Sturmian bounds for LiH₆⁸⁺ as a centred trigonal prism

Nucleus 1 (charge 3) is at (0,0,0); nuclei 2–4 (charge 1) are at height z = 1.2, 1.2 from the z axis, at azimuths 0°, 120° and 240°; nuclei 5–7 (charge 1) are at height z = −1.2, 1.2 from the z axis, at azimuths 0°, 120° and 240°. They are held fixed. An electron in ℝ³, at distances r₁, …, r₇ from them, has H = −½Δ − 3/r₁ − 1/r₂ − … − 1/r₇ in atomic units. We enclose its ground energy E.

Bounds are rounded outwards (lower ones down, upper ones up), and the ratios Mv/v up for E's lower bound and down for its upper one. Gaps and percentages of −E come from the printed bounds.

The point group D₃h makes the sites within {2–7} equivalent. The table gives the distances Rᵢⱼ, the potential of the other charges Zⱼ, and ⟨H⟩ (rounded up) in each nucleus's own 1s orbital. Distances, overlaps and matrices are shown rounded, but used unrounded.
site | to 1 | to 2 | to 3 | to 4 | to 5 | to 6 | to 7 | Σ Zⱼ/Rᵢⱼ | 1s energy
1 | 0 | 1.70 | 1.70 | 1.70 | 1.70 | 1.70 | 1.70 | 3.54 | −8.03
2 | 1.70 | 0 | 2.08 | 2.08 | 2.4 | 3.17 | 3.17 | 3.78 | −4.05
Site 1 gives E ≤ −8.03, and merging all 9 units of charge gives E ≥ −40.5.

In the inner product of −½Δ + k²/2, k/rᵢ = Σₙ Pᵢₙ/n, where Pᵢₙ projects on the n² Sturmians of shell n about site i (hydrogen orbitals, all with exponent k). So H ≥ −k²/2 exactly when K = Σ ZᵢPᵢₙ/n is at most k (Birman–Schwinger). Past shell N, replacing 1/n by 1/(N+1) raises K and gives a lower bound on E, while replacing it by 0 gives an upper bound. As Σₙ Pᵢₙ = 1, either leaves a finite matrix.

For N = 1, K ≤ 4.5 + ½Σ ZᵢPᵢ₁, and that sum's nonzero eigenvalues are those of Mᵢⱼ = S(Rᵢⱼ)Zⱼ, with the overlap S(R) = (1+kR)e^(−kR). For a positive v, the top one lies between the least and greatest (Mv)ᵢ/vᵢ (Collatz–Wielandt). At k = 6.1, S(1.70) = 0.00036 and the rest are under 0.0005. With v = 1 the greatest ratio is 3.003. So K ≤ 4.5 + 3.003/2 ≤ 6.1, and E ≥ −18.605.
For the upper bound, K ≥ Σ ZᵢPᵢ₁. At k = 3, S(1.70) = 0.037, S(2.08) = 0.014, S(2.4) = 0.0061 and S(3.17) = 0.00077. Here are M, with its columns summed over equivalent sites, and a v:
M | 1 | 2–7 | v | Mv/v
1 | 3 | 0.225 | 18 | 3.012
2 | 0.112 | 1.036 | 1 | 3.059
So K reaches 3.012 ≥ 3, and E ≤ −4.5.

More shells, with k tuned, give these bounds in interval arithmetic. Only functions invariant under D₃h are needed, as the ground state is positive.
N | functions | tail 9/(N+1) | lower | upper | gap/(−E) | time
1 | 2 | 9/2 | −18.1 | −4.5 | 170% | 10 ms
2 | 6 | 3 | −12.6 | −4.8 | 97% | 10 ms
3 | 14 | 9/4 | −10.2 | −5.6 | 57% | 10 ms
4 | 27 | 9/5 | −9.05 | −6.58 | 31% | 10 ms
6 | 72 | 9/7 | −8.37 | −7.60 | 9.6% | 20 ms
8 | 151 | 1 | −8.19 | −7.82 | 4.6% | 40 ms
12 | 447 | 9/13 | −8.09 | −7.96 | 1.6% | 0.2 s
16 | 990 | 9/17 | −8.061 | −8.000 | 0.76% | 1.2 s
20 | 1854 | 3/7 | −8.051 | −8.015 | 0.45% | 7.0 s
From N = 12 to 20 the gap falls like N^−2.5. At N = 20 the printed upper bound still doesn't beat site 1's single orbital, −8.03. An uncertified Ritz calculation in 310 Gaussians gives −8.036.

A cut only misprices the weight beyond it. Here, uncertified, are the N = 20 trial state's weights ⟨Pᵢₙ⟩ in percent, the Gaussians' ⟨1/rᵢ⟩ = −∂E/∂Zᵢ, and the same derivative of the N = 2 lower bound.
site | n=1 | 2 | 3 | 4 | 5 | 6 | 7 | n>7 | ⟨1/rᵢ⟩ | at N=2
1 | 91.5 | 8.2 | 0.3 | <0.1 | <0.1 | <0.1 | <0.1 | <0.1 | 3.00 | 5.00
2 | 0.1 | 1.1 | 7.1 | 21.4 | 27.0 | 13.9 | 7.3 | 22.1 | 0.590 | 1.67
So ⟨−½Δ⟩ ≈ −8.036 + 3×3.00 + 6×0.590 ≈ 4.5. Cutting only some sites from 12 shells to 2 drops the lower bound from −8.088 to −12.51 for {2–7} (55% of −E) and −8.089 for {1} (0.012%).

Changing the charge of {2–7}, at N = 12:
charge | E
0.25 | [−5.401, −5.357]
0.5 | [−6.299, −6.221]
0.75 | [−7.20, −7.08]
1 | [−8.09, −7.96]
1.25 | [−8.99, −8.83]
1.5 | [−9.88, −9.71]
E is concave in it, with slope −6⟨1/r₂⟩. So the chords from 1 to 0.25 and 1.5 prove 0.56 ≤ ⟨1/r₂⟩ ≤ 0.640.